A two-dimensional exciton near a dielectric interface

At the distance d = 1 begins a medium with 1/9 times the permittivity, so v = 1/r + 0.8/√(r² + 4). In excitonic units the relative motion in the continuum plane has H = −½∇² + V, with V = −v. Enclose E, the lowest level with angular momentum m = 2.

Bounds are rounded outwards (lower ones down, upper ones up), and coefficients so as to lower each tangent and raise the parabola. Gaps and percentages come from the printed numbers.

On radial functions, with measure r dr, H = −½(d²/dr² + (1/r)d/dr) + 2/r² + V. Near 0, v ≈ 1/r + 0.4, and far out v ≈ 1.8/r − 1.6/r³. Since V ≥ −1.8/r, the Coulomb level with no nodes, n = 5/2, gives E ≥ −1.8²/(2·2.5²) = −162/625. V is convex in 1/r, so it lies above its tangent at r = 4.1, −0.0338 − 1.581/r. Hence E ≥ −0.0338 − 1.581²/(2·2.5²) ≥ −0.2338. V is concave in r², so it lies below the parabola −0.4697 + 0.005001r² that touches at r = 5.5. Its frequency is ω = √0.010002, so E ≤ −0.4697 + 3ω ≤ −0.1696.

The positive function ψ = r² (r + 1.2)^(0.312) exp(−0.67r) has
  Hψ/ψ = V − 0.22445 + 1.025/r + 0.85904/(r + 1.2) + 0.107328/(r + 1.2)².
Interval arithmetic shows that this exceeds −0.229 everywhere, so by Barta's theorem E does too.
Some values, each from the unrounded v:
r | r·v | V | tangent | parabola | Hψ/ψ
0.1 | 1.04 | −10.4 | −15.8 | −0.470 | 0.350
0.5 | 1.19 | −2.39 | −3.20 | −0.468 | −0.0201
1 | 1.36 | −1.36 | −1.61 | −0.465 | −0.145
2 | 1.57 | −0.783 | −0.824 | −0.450 | −0.216
4 | 1.72 | −0.429 | −0.429 | −0.390 | −0.228
5 | 1.74 | −0.349 | −0.350 | −0.345 | −0.227
7 | 1.77 | −0.253 | −0.260 | −0.225 | −0.224
10 | 1.78 | −0.178 | −0.192 | 0.0304 | −0.223
20 | 1.80 | −0.0898 | −0.113 | 1.53 | −0.222

Temple's E ≥ ⟨H⟩ − variance/(ρ − ⟨H⟩) needs a floor ρ under all but one level of m = 2. The tangent at r = 7, with n = 7/2, gives −0.0083 − 1.712²/(2·3.5²) ≥ −0.128. That is used as ρ. The trial φ = r² (1 + 0.33r)exp(−0.73r) has Hφ = r² (0.2467 − 0.0879285r)exp(−0.73r) + (V + 1/r)φ, so ⟨H⟩ ≈ 0.17885 − 0.40381 = −0.22496, the first term being kinetic, with variance 2.86e-5. Subtracting 2.86e-5/0.0970 gives E ≥ −0.2253.

Lehmann's and Ritz's bounds from r² (1 + (α − 0.4)r)exp(−αr), with a geometric sequence of α chosen afresh in each row. The moments (uncertified) are Ritz's, and the variance is that of the mixture with the highest Temple bound. Gaps are relative to the binding at the best upper bound.
functions | first α | ratio | ⟨r⟩ | ⟨v⟩ | variance | lower | upper | gap/binding | seconds, given the α
1 | 0.73 | – | 4.93 | 0.404 | 2.9e-5 | −0.22526 | −0.22495 | 0.0014 | 0.007
2 | 0.63 | 1.2 | 4.84 | 0.410 | 7.2e-6 | −0.225092 | −0.225050 | 1.9e-4 | 0.008
3 | 0.63 | 1.3 | 4.85 | 0.411 | 1.4e-6 | −0.225076 | −0.225061 | 6.7e-5 | 0.01
5 | 0.7 | 1.2 | 4.85 | 0.411 | 1.6e-8 | −0.225063972 | −0.225063914 | 2.6e-7 | 0.01

So −0.225063972 ≤ E ≤ −0.225063914. Half of the variance comes from r < 2.3 with one function, and from r < 10 with 5. Relative to the binding energy, the earlier lower bounds fall short of the best upper one by 15% (Coulomb), 3.9% (tangent) and 1.7% (Barta).

Some low levels:
m, level | tangent | parabola | lower | upper
0, 1 | −2.4 | −0.859 | −2.38446 | −2.38445
1, 1 | −0.507 | −0.333 | −0.47689 | −0.47688
0, 2 | −0.507 | −0.1696 | −0.44930 | −0.44929
2, 1 | −0.2338 | −0.1696 | −0.22507 | −0.22506
1, 2 | −0.2338 | −0.0989 | −0.20534 | −0.20533
0, 3 | −0.2338 | −0.0641 | −0.19516 | −0.19515
So 2p lies at least 0.0275 below 2s, with which 1/r makes it degenerate. The first two s levels' upper bounds give binding energies in the ratio 5.3, against 9 for 1/r.